Stability against breakup of ⁷Li K⁻ μ⁻ μ⁻

Four point charges move in continuous three-dimensional space, with H = Σ pᵢ²/2mᵢ + Σᵢ<ⱼ qᵢqⱼ/rᵢⱼ and ħ = 1. Particles 1 to 4 are ⁷Li, K⁻, μ⁻, μ⁻, with charges +3, −1, −1, −1 and masses 61.84, 4.672, 1, 1 in muon masses, so that energies are in muonic hartree. Only Coulomb forces act, and nothing decays. E is the bottom of the spectrum, at zero total momentum, with identical particles symmetric in space. Labels such as 12 name groups of particles. Is there a bound state, and by how much?

All bounds are rounded outwards (lower ones down, upper ones up). Percentages come from the printed numbers and, except the first trial function's, are rounded down.

By the HVZ theorem the continuum starts at the lowest breakup into two fragments. A trial energy proves binding only against lower bounds on those. A fragment with no attraction counts as 0, and a pair with attraction −g/r and ν = 1/mᵢ + 1/mⱼ has −g²/(2ν). Triples are bounded below by a verified local energy (Barta) or by their pairs. Upper bounds come from Gaussians or from their own breakups. Rounded outwards:
12 (⁷Li K⁻): g = 3, ν = 1/61.84 + 1/4.672, energy [−19.5473, −19.5472]
13 (⁷Li μ⁻), 14: g = 3, ν = 1/61.84 + 1, energy [−4.4284, −4.4283]
123 (⁷Li K⁻ μ⁻), 124: [−21.6447, −21.5934], at least 10% below its pair 12
134 (⁷Li μ⁻ μ⁻): [−7.1715, −7.1598], at least 61% below its pair 13

The breakups, up to symmetry, are:
fragments | their charges | energy
123 + 4 | +1, −1 | [−21.6447, −21.5934]
12 + 34 | +2, −2 | [−19.5473, −19.5472]
134 + 2 | +1, −1 | [−7.1715, −7.1598]
13 + 24 | +2, −2 | [−4.4284, −4.4283]
234 + 1 | −3, +3 | 0
The lowest is 123 + 4. If the lowest breakup has oppositely charged fragments, their 1/r tail binds them. Here every breakup is of that type. So the system is bound whatever a trial function gives.

A first trial function is exp(−Σ aᵢⱼrᵢⱼ²), with a₁₂ = 48, a₁₃ = a₁₄ = 0.76 and the rest zero. Its kinetic energy is (3/2)Σaν ≈ (3/2)(48 × 0.2302 + 2 × 0.76 × 1.016) ≈ 18.89. Each ⟨1/r⟩ is √(8/(πΩ)), where Ω is the pair's resistance in a network of conductances aᵢⱼ: Ω₁₂ = 0.02083, Ω₁₃ = Ω₁₄ = 1.316, Ω₂₃ = Ω₂₄ = 1.337, Ω₃₄ = 2.632. The potential energy is −3 × 11.06 − 6 × 1.391 + 2 × 1.380 + 0.9836 ≈ −37.78. The total, about −18.89, is 13% short of −21.6447.

Sums of such Gaussians, symmetrized and with every aᵢⱼ locally optimized as a random search adds terms, under a growing cap on their widths, give in ball arithmetic the upper bounds U. Margins are relative, and rounded down.
Gaussians | U | margin below −21.6447 | below −21.5934 (no proof) | seconds
1 | −19.15 | −11.6% | −11.4% | 0.04
3 | −21.99 | 1.59% | 1.83% | 0.2
8 | −22.42 | 3.58% | 3.82% | 0.5
20 | −22.5006 | 3.95% | 4.20% | 2.2
60 | −22.5139 | 4.01% | 4.26% | 5.6
200 | −22.5145 | 4.01% | 4.26% | 22

U first passes −21.6447 with three Gaussians. The system is bound, by at least 0.869. A separate splitting of H into triples gives E ≥ −22.606, so the binding energy is at most 1.02.

In the last trial state (⟨1/r⟩ is rounded so as to raise the energy, and ⟨r⟩ is uncertified):
pairs | qᵢqⱼ | ⟨1/r⟩ | ⟨r⟩ | ⟨r⟩ of the pair alone
12 | −3 | 12.962 | 0.116 | 0.115
13, 14 | −3 | 1.7436 | 0.912 | 0.508
23, 24 | +1 | 1.6746 | 0.923 | –
34 | +1 | 0.96997 | 1.39 | –